Ising asymmetric ladder, with J₁, J₂, J₃, J₄, J₅, J₆ and h

Each cell of an infinite asymmetric ladder has spins a and b, each ±1. A prime marks a spin of the previous cell, and a double prime one of the cell before that. The energy is the sum over cells of w = J₁ab + J₂aa′ + J₃bb′ + J₄ba′ + J₅aba′b′ + J₆bb″ − h(a + b). Bound the least energy per cell, E₀, over all sequences, for (J₁, J₂, J₃, J₄, J₅, J₆, h) = (−2, 2, −1, 2, 1, 2, 3), (2, 3, 2, 1, 1, 2, 9) and (3, 3, 4, 1, 1, 3, 13).

Write a cell (a, b) as U = ++, X = +−, Y = −+ or D = −−. A sequence is a walk v → v′ on 16 states, the last two cells, and w(x) is the cost of appending x. For any function u, u(v′) − u(v) telescopes, so E₀ ≥ min [w + u(v′) − u(v)] over all steps. Any cycle's mean cost is an upper bound, and the best u reaches the minimum mean cycle.

For (−2, 2, −1, 2, 1, 2, 3), no step is cheaper than appending U to XY, so E₀ ≥ −2 − 2 − 1 − 2 − 1 − 2 − 6 = −16. Howard's policy iteration chooses one step p from each state, at first the cheapest. It keeps the best cycle, reroutes the states that miss it, and solves u(v) = w − (cycle mean) + u(v′) along p. The next round takes the steps of least w + u(v′). The table gives each round's p, after rerouting, and its u.

v | w(U) | w(X) | w(Y) | w(D) | p₁ | u₁ | p₂ | u₂ | p₃ | u₃ | p₄ | u₄
UU | −2 | 0 | 2 | 0 | U | 0 | X | 4 | X | 5 | X | 6
UX | −2 | 0 | 6 | −4 | D | −16 | D | 0 | D | 0 | D | 0
UY | −12 | 2 | 4 | 6 | U | −10 | X | 6 | U | −2 | U | 0
UD | −8 | −2 | 4 | 6 | U | −10 | U | 4 | Y | 3 | U | 2
XU | −6 | 4 | −2 | 4 | U | −4 | X | 8 | U | 4 | Y | 4
XX | −6 | 4 | 2 | 0 | U | −8 | D | 4 | Y | 1 | Y | 4
XY | −16 | 6 | 0 | 10 | U | −14 | U | −8 | U | −6 | U | −4
XD | −12 | 2 | 0 | 10 | U | −14 | U | 0 | Y | −1 | U | −2
YU | −2 | 0 | 2 | 0 | U | 0 | X | 4 | X | 5 | X | 6
YX | −2 | 0 | 6 | −4 | D | −16 | D | 0 | D | 0 | D | 0
YY | −12 | 2 | 4 | 6 | U | −10 | X | 6 | U | −2 | U | 0
YD | −8 | −2 | 4 | 6 | U | −10 | U | 4 | Y | 3 | U | 2
DU | −6 | 4 | −2 | 4 | U | −4 | X | 8 | U | 4 | Y | 4
DX | −6 | 4 | 2 | 0 | U | −8 | D | 4 | Y | 1 | Y | 4
DY | −16 | 6 | 0 | 10 | U | −14 | U | −8 | U | −6 | U | −4
DD | −12 | 2 | 0 | 10 | U | −14 | U | 0 | Y | −1 | U | −2

Gaps are relative to the full range of the energy per cell, from the minimum to the maximum mean cycle, 16.
Round 1: repeating (U) gives E₀ ≤ −2. A worst step, UU → UX, gives E₀ ≥ −16, a gap of 88%.
Round 2: repeating (DUX) gives E₀ ≤ −4. A worst step, UY → YU, gives E₀ ≥ −12 + 4 − 6 = −14, a gap of 63%.
Round 3: repeating (DYUX) gives E₀ ≤ −5. A worst step, XU → UY, gives E₀ ≥ −2 − 2 − 4 = −8, a gap of 19%.
Round 4: repeating (DUYUX) gives E₀ ≤ −6. Take u = u₄. Then no excess Δ = w + u(v′) − u(v) + 6 is negative:

v | u | Δ(U) | Δ(X) | Δ(Y) | Δ(D)
UU | 6 | 4 | 0 | 2 | 2
UX | 0 | 8 | 10 | 8 | 0
UY | 0 | 0 | 8 | 10 | 14
UD | 2 | 0 | 6 | 4 | 8
XU | 4 | 2 | 6 | 0 | 8
XX | 4 | 0 | 10 | 0 | 0
XY | −4 | 0 | 16 | 10 | 22
XD | −2 | 0 | 14 | 4 | 16
YU | 6 | 4 | 0 | 2 | 2
YX | 0 | 8 | 10 | 8 | 0
YY | 0 | 0 | 8 | 10 | 14
YD | 2 | 0 | 6 | 4 | 8
DU | 4 | 2 | 6 | 0 | 8
DX | 4 | 0 | 10 | 0 | 0
DY | −4 | 0 | 16 | 10 | 22
DD | −2 | 0 | 14 | 4 | 16

Δ vanishes along UY → YU → UX → XD → DU → UY, which repeats (UXDUY), so E₀ = (J₁ − 3J₂ + J₃ − 3J₄ − 3J₅ − 3J₆ − 2h)/5 = −6. No other cycle ties. A cheapest fault, …(UXDUY) UY (UXDUY)…, pays 2 on YU → UY. Now vary J₄ alone. As E₀ is concave, certificates at the crossings and limits (not shown) prove the whole table.

a ground state | E₀ | range
(U) | J₄ − 4 | J₄ ≤ −1
(UY) | −5 | −1 ≤ J₄ ≤ 1/3
(UXDUY) | (−24 − 3J₄)/5 | 1/3 ≤ J₄ ≤ 9/2
(UXDY) | −3 − J₄ | J₄ ≥ 9/2

For (2, 3, 2, 1, 1, 2, 9), no step is cheaper than appending U to XD, so E₀ ≥ 2 − 3 − 2 − 1 + 1 − 2 − 18 = −23.

v | w(U) | w(X) | w(Y) | w(D) | p₁ | u₁ | p₂ | u₂
UU | −7 | −5 | −1 | 13 | U | 0 | X | 5
UX | −13 | 1 | −3 | 15 | U | −10 | U | 0
UY | −17 | −7 | 5 | 19 | U | −10 | U | −2
UD | −19 | −5 | −1 | 25 | U | −16 | U | −6
XU | −11 | −1 | −5 | 17 | U | −4 | Y | 3
XX | −17 | 5 | −7 | 19 | U | −14 | U | −4
XY | −21 | −3 | 1 | 23 | U | −14 | U | −6
XD | −23 | −1 | −5 | 29 | U | −20 | U | −10
YU | −7 | −5 | −1 | 13 | U | 0 | X | 5
YX | −13 | 1 | −3 | 15 | U | −10 | U | 0
YY | −17 | −7 | 5 | 19 | U | −10 | U | −2
YD | −19 | −5 | −1 | 25 | U | −16 | U | −6
DU | −11 | −1 | −5 | 17 | U | −4 | Y | 3
DX | −17 | 5 | −7 | 19 | U | −14 | U | −4
DY | −21 | −3 | 1 | 23 | U | −14 | U | −6
DD | −23 | −1 | −5 | 29 | U | −20 | U | −10

Gaps are relative to the full range, 39.
Round 1: repeating (U) gives E₀ ≤ −7. A worst step, UU → UX, gives E₀ ≥ −5 − 10 = −15, a gap of 21%.
Round 2: repeating (UYUX) gives E₀ ≤ −10. Take u = u₂. Then no excess Δ = w + u(v′) − u(v) + 10 is negative:

v | u | Δ(U) | Δ(X) | Δ(Y) | Δ(D)
UU | 5 | 3 | 0 | 2 | 12
UX | 0 | 0 | 7 | 1 | 15
UY | −2 | 0 | 5 | 15 | 25
UD | −6 | 0 | 7 | 9 | 31
XU | 3 | 1 | 6 | 0 | 18
XX | −4 | 0 | 15 | 1 | 23
XY | −6 | 0 | 13 | 15 | 33
XD | −10 | 0 | 15 | 9 | 39
YU | 5 | 3 | 0 | 2 | 12
YX | 0 | 0 | 7 | 1 | 15
YY | −2 | 0 | 5 | 15 | 25
YD | −6 | 0 | 7 | 9 | 31
DU | 3 | 1 | 6 | 0 | 18
DX | −4 | 0 | 15 | 1 | 23
DY | −6 | 0 | 13 | 15 | 33
DD | −10 | 0 | 15 | 9 | 39

Δ vanishes along UY → YU → UX → XU → UY, which repeats (UXUY), so E₀ = −J₅ − h = −10. No other cycle ties. A cheapest fault, …(UXUY) UXUUXUY (UXUY)…, pays 1 on XU → UU. Now vary h ≥ 0 alone.

a ground state | E₀ | range
(UYXD) | −5 | 0 ≤ h ≤ 2
(UXY) | (−11 − 2h)/3 | 2 ≤ h ≤ 8
(UXUY) | −1 − h | 8 ≤ h ≤ 10
(UUX) | (7 − 4h)/3 | 10 ≤ h ≤ 13
(U) | 11 − 2h | h ≥ 13

For (3, 3, 4, 1, 1, 3, 13), no step is cheaper than appending U to XD, so E₀ ≥ 3 − 3 − 4 − 1 + 1 − 3 − 26 = −33.

v | w(U) | w(X) | w(Y) | w(D) | p₁ | u₁ | p₂ | u₂ | p₃ | u₃ | p₄ | u₄
UU | −11 | −9 | 1 | 19 | U | 0 | X | 3 | X | 14/3 | X | 0
UX | −21 | 1 | −5 | 25 | U | −16 | U | 0 | Y | 0 | U | −20/3
UY | −21 | −11 | 7 | 25 | U | −10 | X | 1 | U | −8/3 | U | −16/3
UD | −27 | −5 | −3 | 35 | U | −22 | U | −6 | U | −12 | U | −38/3
XU | −17 | −3 | −5 | 25 | U | −6 | X | 9 | U | 4/3 | U | −4/3
XX | −27 | 7 | −11 | 31 | U | −22 | U | −6 | Y | −6 | U | −38/3
XY | −27 | −5 | 1 | 31 | U | −16 | U | −12 | U | −26/3 | U | −34/3
XD | −33 | 1 | −9 | 41 | U | −28 | U | −12 | U | −18 | U | −56/3
YU | −11 | −9 | 1 | 19 | U | 0 | X | 3 | X | 14/3 | X | 0
YX | −21 | 1 | −5 | 25 | U | −16 | U | 0 | Y | 0 | U | −20/3
YY | −21 | −11 | 7 | 25 | U | −10 | X | 1 | U | −8/3 | U | −16/3
YD | −27 | −5 | −3 | 35 | U | −22 | U | −6 | U | −12 | U | −38/3
DU | −17 | −3 | −5 | 25 | U | −6 | X | 9 | U | 4/3 | U | −4/3
DX | −27 | 7 | −11 | 31 | U | −22 | U | −6 | Y | −6 | U | −38/3
DY | −27 | −5 | 1 | 31 | U | −16 | U | −12 | U | −26/3 | U | −34/3
DD | −33 | 1 | −9 | 41 | U | −28 | U | −12 | U | −18 | U | −56/3

Gaps are relative to the full range, 170/3.
Round 1: repeating (U) gives E₀ ≤ −11. A worst step, UU → UX, gives E₀ ≥ −9 − 16 = −25, a gap of 25%.
Round 2: repeating (UX) gives E₀ ≤ −12. A worst step, XU → UU, gives E₀ ≥ −17 + 3 − 9 = −23, a gap of 19%.
Round 3: repeating (YUX) gives E₀ ≤ −41/3. A worst step, UX → XU, gives E₀ ≥ −21 + 4/3 = −59/3, a gap of 11%.
Round 4: repeating (XUU) gives E₀ ≤ −47/3. Take u = u₄. Then no excess Δ = w + u(v′) − u(v) + 47/3 is negative:

v | u | Δ(U) | Δ(X) | Δ(Y) | Δ(D)
UU | 0 | 14/3 | 0 | 34/3 | 22
UX | −20/3 | 0 | 32/3 | 6 | 86/3
UY | −16/3 | 0 | 10/3 | 68/3 | 100/3
UD | −38/3 | 0 | 32/3 | 14 | 134/3
XU | −4/3 | 0 | 22/3 | 20/3 | 88/3
XX | −38/3 | 0 | 68/3 | 6 | 122/3
XY | −34/3 | 0 | 46/3 | 68/3 | 136/3
XD | −56/3 | 0 | 68/3 | 14 | 170/3
YU | 0 | 14/3 | 0 | 34/3 | 22
YX | −20/3 | 0 | 32/3 | 6 | 86/3
YY | −16/3 | 0 | 10/3 | 68/3 | 100/3
YD | −38/3 | 0 | 32/3 | 14 | 134/3
DU | −4/3 | 0 | 22/3 | 20/3 | 88/3
DX | −38/3 | 0 | 68/3 | 6 | 122/3
DY | −34/3 | 0 | 46/3 | 68/3 | 136/3
DD | −56/3 | 0 | 68/3 | 14 | 170/3

Δ vanishes along UX → XU → UU → UX, which repeats (UUX), so E₀ = (J₁ + 3J₂ − J₃ + J₄ − J₅ − J₆ − 4h)/3 = −47/3. No other cycle ties. A cheapest fault, …(UUX) UUUX (UUX)…, pays 14/3 on UU → UU. Now vary h ≥ 0 alone.

a ground state | E₀ | range
(UYXD) | −6 | 0 ≤ h ≤ 3/2
(UXY) | (−15 − 2h)/3 | 3/2 ≤ h ≤ 10
(UUX) | (5 − 4h)/3 | 10 ≤ h ≤ 20
(U) | 15 − 2h | h ≥ 20